Spectral gap of a quantum graph with twelve vertices and twelve wires

The wires are AB, AC, AH, BG, BI, CD, CF, DE, DJ, EG, EK, GL of length 1. The Hamiltonian is −d²/dx², with ψ continuous and outgoing slopes that add up to zero at each vertex, so λ₁ = 0. Bound the gap λ₂. How far does it fall when a wire is cut at its midpoint?

Bounds are rounded outwards (lower ones down, upper ones up). Percentages and ratios come from the printed bounds.

Cutting AH, BI, CF, DJ, EK or GL disconnects the graph, so rearrangement compares it only with an interval of the same length 12 (Nicaise): λ₂ ≥ π²/144 ≥ 0.0685.

From above, take ψ linear on each wire, with A = 3, B = −3, C = 6, D = 3, E = −3, F = 8, G = −6, H = 4, I = −4, J = 4, K = −4, L = −8.

wire | ℓ | ∫ψ′² | ∫ψ | ∫ψ²
AB | 1 | 36 | 0 | 3
AC | 1 | 9 | 9/2 | 21
AH | 1 | 1 | 7/2 | 37/3
BG | 1 | 9 | −9/2 | 21
BI | 1 | 1 | −7/2 | 37/3
CD | 1 | 9 | 9/2 | 21
CF | 1 | 4 | 7 | 148/3
DE | 1 | 36 | 0 | 3
DJ | 1 | 1 | 7/2 | 37/3
EG | 1 | 9 | −9/2 | 21
EK | 1 | 1 | −7/2 | 37/3
GL | 1 | 4 | −7 | 148/3
all | 12 | 120 | 0 | 238

Its mean is zero, so λ₂ ≤ 120/238 = 60/119 ≤ 0.5043.

On all such functions, ∫ψ′² − 0.48∫ψ² has the diagonal (2.52, 2.52, 2.52, 2.52, 2.52, 0.84, 2.52, 0.84, 0.84, 0.84, 0.84, 0.84) and the off-diagonals −1.08 for ℓ = 1. Of its pivots 2.52, 2.06, 1.95, 1.92, 1.91, −0.0016, 93.2, 2.69, 0.518, 0.244, 0.100, 0.084, one is negative, so these functions' gap exceeds 0.48. The rest of a general ψ vanishes at the vertices, adds its energy without a cross term, and costs at least π². By Cauchy–Schwarz, 1/λ₂ ≤ 1/0.48 + 1/π², so λ₂ ≥ 0.4577. Dividing the wires into equal elements, the same two arguments give:

length | nodes | lower | upper | width/upper | time
1 | 12 | 0.479 | 0.504 | 5.0% | 2 ms
1/2 | 24 | 0.4829 | 0.4890 | 1.2% | 3 ms
1/4 | 48 | 0.4837 | 0.4853 | 0.33% | 4 ms
1/8 | 96 | 0.48396 | 0.48434 | 0.078% | 8 ms

On a wire of length ℓ, a solution of energy k² is fixed by its end values, which allows an exact count. The number of levels below k² is Σ⌊kℓ/π⌋ plus the number of negative Gaussian pivots of the vertex matrix with diagonal Σ cot kℓ and off-diagonals −1/sin kℓ.

Here every kℓ is below π, so only the pivots count.

k | pivots, A to L | count
0.69572 | 3.59, 2.92, 2.76, 2.71, 2.69, −0.068, 6.71, 2.76, 0.678, 0.278, 9.4×10⁻⁶, 7.1×10⁻⁶ | 1
0.69573 | 3.59, 2.92, 2.76, 2.71, 2.69, −0.068, 6.71, 2.76, 0.677, 0.278, −0.00010, −7.6×10⁻⁵ | 3

The count alone gives 0.484026 ≤ λ₂ ≤ 0.484041, and its lower bound is 7.1 times the first one.

A cut only removes a constraint, so it cannot raise λ₂. The same count is repeated for each wire that lies on a loop.

For each of AB, DE, AC, BG, CD and EG, the new gap lies between 0.13312 and 0.13313, so the enclosure's midpoint changes by −72%.